Sums of squares for a spin-½ chain with XYY, ZYY, XZ and X terms

Each site n ∈ ℤ has a spin ½, with Pauli matrices Xₙ, Yₙ, Zₙ, and

H = Σₙ [−XₙYₙ₊₁Yₙ₊₂ + 0.75 ZₙYₙ₊₁Yₙ₊₂ − 0.25 XₙZₙ₊₁ + Xₙ].

Bound the ground-state energy per site, e, by writing H as a constant plus squares.

Bounds are rounded outwards (lower ones down, upper ones up). Gaps come from the printed numbers.

Term by term, e ≥ −3. Anticommuting terms do better, with a term shared among its translates where that helps: (−0.5X₁Y₂Y₃ + 0.25Z₁Y₂Y₃ − 0.5X₂Y₃Y₄ + 0.25Z₂Y₃Y₄ + 0.25Z₃Y₄Y₅ + X₃)² = 1.6875 and (−0.125X₁Z₂ − 0.125X₂Z₃)² = 0.03125, so e ≥ −√1.6875 − √0.03125 ≥ −1.476.

A square A†A has a nonnegative mean, and a Pauli string's lies in [−1, 1]. Write ≃ for equality once summed over translates.
A = 6 + 5X₃ + 3iY₃ + 5iX₂Y₃ − Y₂Y₃ − 4X₁Y₂Y₃ − 2X₂Y₃Y₄ has A†A = 116 + 8X₁ + 30X₂ − 10Z₂ + 60X₃ − 30Z₃ − 40X₁Z₂ − 50X₂Z₃ − 12Y₂Y₃ − 48X₁Y₂Y₃ − 24X₂Y₃Y₄ ≃ 116 + 98X₁ − 40Z₁ − 90X₁Z₂ − 12Y₁Y₂ − 72X₁Y₂Y₃.
B = 8 + 6X₃ − iY₃ + Y₂Y₃ − 2X₁Y₂Y₃ + 2Z₁Y₂Y₃ − 3X₂Y₃Y₄ + 2Z₂Y₃Y₄ − X₃Y₄Y₅ + 2Z₃Y₄Y₅ has B†B = 128 − 4X₁ + 4Z₁ + 96X₃ + 12Z₃ + 16Y₂Y₃ − 12Y₄Y₅ − 32X₁Y₂Y₃ + 32Z₁Y₂Y₃ − 48X₂Y₃Y₄ + 32Z₂Y₃Y₄ − 20X₃Y₄Y₅ + 30Z₃Y₄Y₅ ≃ 128 + 92X₁ + 16Z₁ + 4Y₁Y₂ − 100X₁Y₂Y₃ + 94Z₁Y₂Y₃.
The summand of H is then ≃ 0.0028 A†A + 0.0079 B†B − 1.336 − 0.0012 X₁ − 0.0144 Z₁ + 0.002 X₁Z₂ + 0.002 Y₁Y₂ − 0.0084 X₁Y₂Y₃ + 0.0074 Z₁Y₂Y₃, so e ≥ −1.3714, after subtracting the sizes of the leftover strings.

Matrix-product states of bond dimension χ give e ≤ −1.236 (χ = 2), −1.2816 (χ = 4) and −1.2818 (χ = 8 to 32). From its unrounded means, the best has ⟨A†A⟩ = 10.44 and ⟨B†B⟩ = 3.42. With their weights these contribute 0.0292 + 0.0270 = 0.0562 to its excess of about 0.0896 over −1.3714, and the leftover strings the rest. The best product state found has −1.0895, which puts the correlation energy at about 0.1923. Gaps to −1.2818 below are fractions of that.

A semidefinite program finds the best squares built from all strings, of limited length, in a window of sites, with leftover terms of H bounded by their size:

most factors | most sites spanned | window | strings | e ≥ | gap | time
1 | 1 | 4 | 13 | −2.780 | 779% | 0.02 s
1 | 1 | 12 | 37 | −2.780 | 779% | 0.05 s
2 | 2 | 4 | 40 | −1.350 | 35% | 0.04 s
2 | 2 | 10 | 112 | −1.318 | 19% | 0.5 s
2 | 3 | 6 | 100 | −1.299 | 8.9% | 0.3 s
3 | 3 | 4 | 112 | −1.325 | 22% | 0.2 s
3 | 3 | 6 | 208 | −1.2876 | 3.0% | 3 s
2 | 3 | 10 | 184 | −1.294 | 6.3% | 3 s

So −1.2876 ≤ e ≤ −1.2818. The lower bound comes from the row (3, 3, 6), by a separate certificate that is not printed. The row (2, 3, 6) falls from −1.299 to −1.309 when the squares may not use Yₙ anywhere, −1.308 without XₙYₙ₊₁, −1.305 without ZₙYₙ₊₁, −1.304 without ZₙZₙ₊₁, −1.303 without YₙYₙ₊₁, −1.303 without Zₙ, −1.303 without XₙZₙ₊₁ and −1.301 without Xₙ. Other strings, which it uses no more than these, were not tested.

uncertified mean | best row's optimum | trial state
XₙYₙ₊₁Yₙ₊₂ | 0.309 | 0.304
ZₙYₙ₊₁Yₙ₊₂ | −0.192 | −0.175
XₙZₙ₊₁ | 0.122 | 0.109
Xₙ | −0.804 | −0.819
Zₙ | −0.087 | −0.078
YₙYₙ₊₁ | −0.268 | −0.275